³²P in the d5/2–s1/2–d3/2 shell model with a surface delta force

³²P is modelled as seven protons and nine neutrons outside an inert ¹⁶O core, in the finite basis of the orbits 0d5/2, 1s1/2 and 0d3/2 at ε = 0, 0.9 and 5.1 MeV. They interact only through the surface delta force −4πA δ(Ω₁₂), with all radial integrals set to 1 and A = 0.7 MeV. Bound the ground-state energy E, the lowest of 20,564 levels.

Bounds are rounded outwards (lower ones down, upper ones up). Gaps come from the printed numbers, and each set of other percentages is rounded to sum to 100%, counting any unlisted rest.

Diagonal elements of the interaction V, in MeV:
d5/2–d5/2, J = 0…5: −2.10, −1.14, −0.48, −0.64, −0.20, −1.00
d5/2–s1/2, J = 2, 3: −0.56, −1.40 (T = 0) and −0.84, 0 (T = 1)
d5/2–d3/2, J = 1…4: −2.52, −1.00, −0.52, −1.00 (T = 0) and 0, −0.24, 0, −0.80 (T = 1)
s1/2–s1/2, J = 0, 1: −0.70, −0.70
s1/2–d3/2, J = 1, 2: −1.40, −0.84 (T = 0) and 0, −0.56 (T = 1)
d3/2–d3/2, J = 0…3: −1.40, −0.84, −0.28, −0.84
Between J = 0 pairs in d5/2, s1/2, d3/2, V ≈ [−2.10, −1.21, −1.71; −1.21, −0.70, −0.99; −1.71, −0.99, −1.40].

Average over all determinants of protons (d5/2)⁶ (s1/2)¹, neutrons (d5/2)⁶ (s1/2)² (d3/2)¹. Pair counts times means of the unrounded V, isospin 0 then 1, are 21·(−0.900) + 45·(−0.420) for d5/2–d5/2, 9·(−1.050) + 27·(−0.350) for d5/2–s1/2, 3·(−1.050) + 9·(−0.350) for d5/2–d3/2, 1.5·(−0.700) + 1.5·(−0.700) for s1/2–s1/2 and 0.5·(−1.050) + 2.5·(−0.350) for s1/2–d3/2. With Σε = 7.8, this centroid, which E can't exceed, is about −58.70.

H is the sum over 120 pairs of V + (ε₁ + ε₂)/15, whose lowest eigenvalues, with their (J, T), are at least −3.975 (0, 1), −3.962 (1, 0), −2.314 (3, 0), −2.193 (2, 1), −2.113 (2, 0) and −1.981 (1, 0). So E ≥ 120·(−3.975) ≥ −477.00. By Yang's bound one pair state holds at most 16·10/(2·24) = 10/3 pairs, so filling the multiplets gives E ≥ 10·(−3.975) + 10·(−3.962) + (70/3)·(−2.314) + 50·(−2.193) + (50/3)·(−2.113) + 10·(−1.981) ≥ −298.04.

Minimizing ⟨H⟩ over two-body density matrices that obey necessary conditions gives a lower bound. Coupled to good angular momentum, the matrix has 63 entries, with ⟨T²⟩ ≥ 2. D, Q and G require ⟨O†O⟩ ≥ 0 for O = aa, a†a† and a†a, and T1 and T2 require ⟨O†O + OO†⟩ ≥ 0 for a†a†a† and a†a†a, in blocks labelled by the rank and isospin of O. Where a row's optimum clearly violates a block not yet imposed, one is named. The last row gives up isospin averaging, to fix exactly Z = 7 valence protons.
conditions | blocks, largest size | E ≥ | gap | violated eigenvalue | time
D | 10, 5 | −477.00 | 14629% | G(1, 0): −10 | 20 ms
DQ | 20, 5 | −141.58 | 2818% | G(1, 0): −3.0 | 50 ms
DG | 22, 8 | −68.70 | 252% | Q(0, 1): −0.13 | 60 ms
DQG | 32, 8 | −67.82 | 221% | T2(3/2, 1/2): −0.15 | 80 ms
+T1 | 45, 22 | −67.56 | 212% | T2(3/2, 1/2): −0.10 | 0.2 s
+T2 | 60, 66 | −65.74 | 148% | – | 0.9 s
+sharp Z | 64, 130 | −64.51 | 105% | – | 15 s
From above, Hartree–Fock (0.2 s) gives −59.19 and diagonalization (20,564 states, 4 s) gives −61.54. So −64.51 ≤ E ≤ −61.54 MeV, with the lower bound from the +sharp Z row, whose own certificate isn't printed. Gaps to that upper bound are shares of 2.84 MeV, the trial state's gain below the centroid.

In the trial state, the DQG certificate's squares make up its gap of 6.28 MeV (G 92%, Q 8%, D under 1%). Of its 12 G blocks, these matter most. Listed, from unrounded values, are the lowest eigenvalue at the DQ optimum, the MeV lost if the block is dropped, its squares' value in the trial state, and the main transitions in its leading square.
block | eigenvalue | loss | value | transitions
(1, 0) | −2.99 | 7.6 | 1.01 | 79% d5/2→d5/2, 10% d3/2→d5/2, 7% s1/2→s1/2
(2, 0) | −2.19 | 1.9 | 0.87 | 36% d3/2→s1/2, 29% d3/2→d5/2, 10% d5/2→s1/2
(1, 1) | −0.66 | 1.7 | 1.40 | 52% d3/2→d5/2, 22% d5/2→d5/2, 12% s1/2→s1/2
(2, 1) | −0.48 | 1.6 | 0.85 | 33% s1/2→d5/2, 25% d3/2→s1/2, 18% d3/2→d5/2
(3, 0) | −2.99 | 1.2 | 1.27 | 25% d3/2→d5/2, 25% s1/2→d5/2, 25% d5/2→d5/2
(4, 0) | −2.07 | 0.11 | 0.18 | 84% d3/2→d5/2, 16% d5/2→d3/2
(3, 1) | −0.66 | 0.0071 | 0.18 | 42% s1/2→d5/2, 21% d5/2→s1/2, 19% d5/2→d5/2

The orbits' occupations (uncertified), and the number of pairs in the fullest J = 0 isotriplet, with I the total spin:
optimum | d5/2 | s1/2 | d3/2 | pairs | ⟨I²⟩
DQ | 9.08 | 2.91 | 4.01 | 28.77 | −248.2
DQG | 10.40 | 3.29 | 2.30 | 3.58 | 0.0
+T1 | 10.29 | 3.22 | 2.50 | 3.63 | 0.03
+T2 | 10.79 | 3.37 | 1.84 | 3.18 | 1.2
Hartree–Fock | 11.52 | 3.29 | 1.19 | 2.76 | 8.5
diagonalization | 11.28 | 3.16 | 1.56 | 2.79 | 6.0

The lowest level of each of these spins, with the same H, has these two lower bounds and upper bound:
I | DQG | +T2, proton number fixed exactly | E ≤
0 | −67.82 | −64.51 | −60.40
1 | −67.66 | −64.31 | −61.51
2 | −67.33 | −63.88 | −61.54
3 | −66.79 | −63.18 | −60.87
4 | −66.03 | −62.18 | −59.87
5 | −64.99 | −60.88 | −57.76
6 | −63.67 | −59.26 | −55.84
These figures can't order I = 0, 1, 3 or 4 against I = 2. Above the I = 2 level, I = 5 lies at 0.66 to 6.12 and I = 6 lies at 2.28 to 8.04 MeV.